Bounds on the spin states of a tetrahedron of two-orbital ions with seven electrons

The cluster has eight orbitals and seven electrons, with model parameters in eV:
- ions A, B, C and D: orbitals a and b at ε = 0, with a raised by 1; U = 2.5, J = 0.5
Each atom has Σ εᵢnᵢ + U Σ nᵢ↑nᵢ↓, plus Kanamori's (U − 5J/2)nᵢnⱼ − 2J Sᵢ·Sⱼ + J(c†ᵢ↑c†ᵢ↓cⱼ↓cⱼ↑ + h.c.) for each pair of its orbitals. The hopping −t Σσ (c†ᵢσ cⱼσ + h.c.) has t = 0.2 for A(a)–B(a), B(a)–C(a), C(a)–D(a), A(a)–D(a), A(a)–C(a) and B(a)–D(a).

E(S) is this finite model's lowest energy with total spin S, measured from 6 eV, the rounded minimum without hopping. Which spin is lowest, and how much of the Hilbert space does a proof need?

Bounds are rounded outwards (lower ones down, upper ones up, after a tiny safety margin that can shift even round values). Unless stated otherwise, differences and percentages come from the printed numbers.

Write n(s) for an atom with n electrons and spin s. The atomic multiplets used below are
- A, B, C and D: 1(1/2) at 0; 2(1) at 2; 2(0) at 3; 3(1/2) at 7

Sort the states of spin S into classes by the multiplet on each atom, merging classes that differ by a symmetry of the bond pattern. If a state's parts have lengths xₖ, then ⟨H⟩ ≥ Σ fₖxₖ² − 2Σ τₖₗxₖxₗ, where fₖ is class k's atomic energy and τₖₗ, for l < k, is the norm of the hopping between two classes. So this comparison matrix's lowest eigenvalue bounds E(S) from below. H also conserves the parity of the electron count in each of {A(a), B(a), C(a), D(a)}, A(b), B(b), C(b) and D(b), so each parity sector can have its own matrix, and E(S) is at least the least of their bounds. Numerically a lowest state lies in (odd, odd, odd, odd, odd) for S = 1/2 and 7/2. There the matrix has six classes for S = 1/2 and one class for S = 7/2. Hopping within a class lowers f by the amount shown.

class | A B C D | f | τ to earlier rows, S = 1/2 | τ to earlier rows, S = 7/2 | x² at the bound, S = 1/2 | true weight
1 | 2(1) 2(1) 2(1) 1(1/2) | 0 | 0.300 within | 0.200 within | 0.835 | 0.942
2 | 2(1) 2(1) 2(0) 1(1/2) | 1 | 0.224 to 1, 0.383 within | no such state | 0.100 | 0.024
3 | 2(1) 2(0) 2(0) 1(1/2) | 2 | 0.283 to 2, 0.200 within | no such state | 0.006 | 0.0009
4 | 2(0) 2(0) 2(0) 1(1/2) | 3 | 0.300 to 3, 0.100 within | no such state | 0.0002 | <10⁻⁵
5 | 3(1/2) 2(1) 1(1/2) 1(1/2) | 3 | 0.600 to 1, 0.466 to 2, 0.224 to 3, 0.376 within | no such state | 0.055 | 0.033
6 | 3(1/2) 2(0) 1(1/2) 1(1/2) | 4 | 0.450 to 2, 0.387 to 3, 0.374 to 4, 0.436 to 5, 0.256 within | no such state | 0.004 | 0.0004

With their entries unrounded, the matrices' lowest eigenvalues are at least −0.532 and −0.201. Next, keep all states below a cut in f. Alone they give an upper bound. Keeping their coupling to the rest, whose own block is replaced by floors from its comparison matrix, gives a lower bound. For S = 1/2 the cuts keep 52, 340 and 1464 of 2352 states. The last row is a verified diagonalization, and the others took 47 s in all.

method | E(1/2) | E(3/2) | E(5/2) | E(7/2)
classes by charge alone | ≥ −0.636 | ≥ −0.625 | ≥ −0.566 | ≥ −0.201
classes by multiplet | ≥ −0.532 | ≥ −0.539 | ≥ −0.479 | ≥ −0.201
classes by multiplet and parity | ≥ −0.532 | ≥ −0.539 | ≥ −0.479 | ≥ −0.201
cut at 1 eV | [−0.532, −0.299] | [−0.539, −0.299] | [−0.413, −0.299] | [−0.201, −0.199]
cut at 3 eV | [−0.460, −0.331] | [−0.443, −0.323] | [−0.407, −0.309] | [−0.201, −0.199]
cut at 6 eV | [−0.445, −0.444] | [−0.426, −0.425] | [−0.395, −0.394] | [−0.201, −0.199]
all states | [−0.4445, −0.4444] | [−0.4260, −0.4259] | [−0.3946, −0.3945] | [−0.2001, −0.1999]

For S = 1/2 the multiplet bound in the sector shown misses the last row's upper end by 0.0876 eV, or 20% of |E(1/2)|, which measures the gain from hopping. Making the true state's couplings between classes all negative accounts for 0.1% of the unrounded slack; that part is interference around loops of classes. The ground state is a doublet, and the quartet is 18.4 to 18.6 meV higher. Given its upper bound, the rows down to the cut at 3 eV already exclude the other spins shown. Comparing the bounds by multiplet and parity with each other would wrongly favour S = 3/2.

With every hopping scaled, the bound by multiplet and parity and a numerical eigenvector give these brackets.

factor | E(1/2) | E(3/2) | E(5/2) | E(7/2) | width/|E(1/2)|
0.25 | [−0.0865, −0.0849] | [−0.0862, −0.0831] | [−0.0847, −0.0803] | [−0.05001, −0.04999] | 1.9%
0.5 | [−0.200, −0.188] | [−0.200, −0.182] | [−0.192, −0.172] | [−0.10001, −0.09999] | 6.4%
1.5 | [−1.025, −0.756] | [−1.053, −0.726] | [−0.859, −0.672] | [−0.30001, −0.29999] | 36%
2 | [−1.647, −1.112] | [−1.698, −1.074] | [−1.309, −1.004] | [−0.40001, −0.39999] | 48%